Bazley's bounds for a two-electron quantum dot

Two electrons in ℝ² have H = ½(p₁² + p₂² + r₁² + r₂²) + V in oscillator units, with V = 1/r at distance r. In effective atomic units that is ω = 1. E is the second level with relative angular momentum 4 (a singlet) and an unexcited centre of mass.

Bounds are rounded outwards (lower ones down, upper ones up). Gaps and other percentages come from the printed numbers.

Write the state as f(r) times the free r⁴ exp(−r²/4). On f, H = 6 + K + V, and means ⟨…⟩ have the weight r⁹ exp(−r²/2). Here Krᵏ = k rᵏ − k(k + 8) rᵏ⁻², so Kr² = −20 + 2r² and Kr⁴ = −48r² + 4r⁴. ⟨Krᵏ⟩ = 0 and ⟨r⟩ = μ = (315/128)√(π/2) ≈ 3.084328 give ⟨r⁻¹⟩ = (1/9)μ, ⟨r²⟩ = 10, ⟨r³⟩ = 11μ, ⟨r⁴⟩ = 120, ⟨r⁵⟩ = 143μ, ⟨r⁶⟩ = 1680, ⟨r⁷⟩ = 2145μ, ⟨r⁸⟩ = 26880 and ⟨r⁹⟩ = 36465μ.

K has eigenfunctions f₀ = 1, f₁ = 1 − (1/10)r² and f₂ = 1 − (1/5)r² + (1/120)r⁴, at 0, 2 and 4, and ⟨f₁²⟩ = ⟨1 − (1/5)r² + (1/100)r⁴⟩ = 1 − 2 + 6/5 = 1/5 and ⟨f₂²⟩ = ⟨1 − (2/5)r² + (17/300)r⁴ − (1/300)r⁶ + (1/14400)r⁸⟩ = 1 − 4 + 34/5 − 28/5 + 28/15 = 1/15. If P projects on the first n, Schwarz's inequality gives Bazley's V ≥ P(PV⁻¹P)⁻¹P. K plus this smaller operator is an n × n matrix with all other levels untouched, so its levels are lower bounds. V⁻¹ = r needs
⟨f₀|r|f₀⟩ = ⟨r⟩ = μ
⟨f₀|r|f₁⟩ = ⟨r − (1/10)r³⟩ = μ − (11/10)μ = −(1/10)μ
⟨f₁|r|f₁⟩ = ⟨r − (1/5)r³ + (1/100)r⁵⟩ = μ − (11/5)μ + (143/100)μ = (23/100)μ
⟨f₀|r|f₂⟩ = ⟨r − (1/5)r³ + (1/120)r⁵⟩ = μ − (11/5)μ + (143/120)μ = −(1/120)μ
⟨f₁|r|f₂⟩ = ⟨r − (3/10)r³ + (17/600)r⁵ − (1/1200)r⁷⟩ = μ − (33/10)μ + (2431/600)μ − (143/80)μ = −(43/1200)μ
⟨f₂|r|f₂⟩ = ⟨r − (2/5)r³ + (17/300)r⁵ − (1/300)r⁷ + (1/14400)r⁹⟩ = μ − (22/5)μ + (2431/300)μ − (143/20)μ + (2431/960)μ = (137/1600)μ.
Normalized, V⁻¹ ≈ [[3.084, −0.6897, −0.09955], [−0.6897, 3.547, −0.9571], [−0.09955, −0.9571, 3.961]], which is inverted before rounding.
For n = 2, inverting and adding K gives [[0.3390, 0.0659], [0.0659, 2.2947]], with second eigenvalue 1.31685 + √(0.97785² + 0.0659²) ≈ 2.297 < 4, so E − 6 ≥ 2.296.
For n = 3, inverting and adding K gives [[0.342, 0.074, 0.026], [0.074, 2.317, 0.079], [0.026, 0.079, 4.272]], with second eigenvalue 2.317 < 6, so E − 6 ≥ 2.316.

From above, ⟨1/r − (1/10)r⟩ = (1/9)μ − (1/10)μ = (1/90)μ and ⟨1/r − (1/5)r + (1/100)r³⟩ = (1/9)μ − (1/5)μ + (11/100)μ = (19/900)μ give the Ritz matrix [[0.343, 0.077], [0.077, 2.326]], with second eigenvalue 1.3345 + √(0.9915² + 0.077²) ≈ 2.329. Here are the bounds on E − 6, with gaps relative to V's shift of this level, about 0.323.
n | lower | upper | gap
2 | 2.296 | 2.329 | 10%
3 | 2.3169 | 2.3238 | 2.1%
4 | 2.3208 | 2.3233 | 0.77%
8 | 2.32293 | 2.32311 | 0.056%
16 | 2.323093 | 2.323104 | 0.0034%
32 | 2.32310301 | 2.32310357 | 0.00017%
The last step divides the gap by 0.0034/0.00017 ≈ 20 ≈ 2^4.3, and 97% of the rest is the lower bound's, measured from the middle of the final enclosure. Even functions miss the cusp f′(0)/f(0) = 1/9. Inner projections and Rayleigh–Ritz on 6 powers of r, odd ones included (20 ms), give 2.3231035491 ≤ E − 6 ≤ 2.3231035532. Altogether 8.3231035491 ≤ E ≤ 8.3231035532.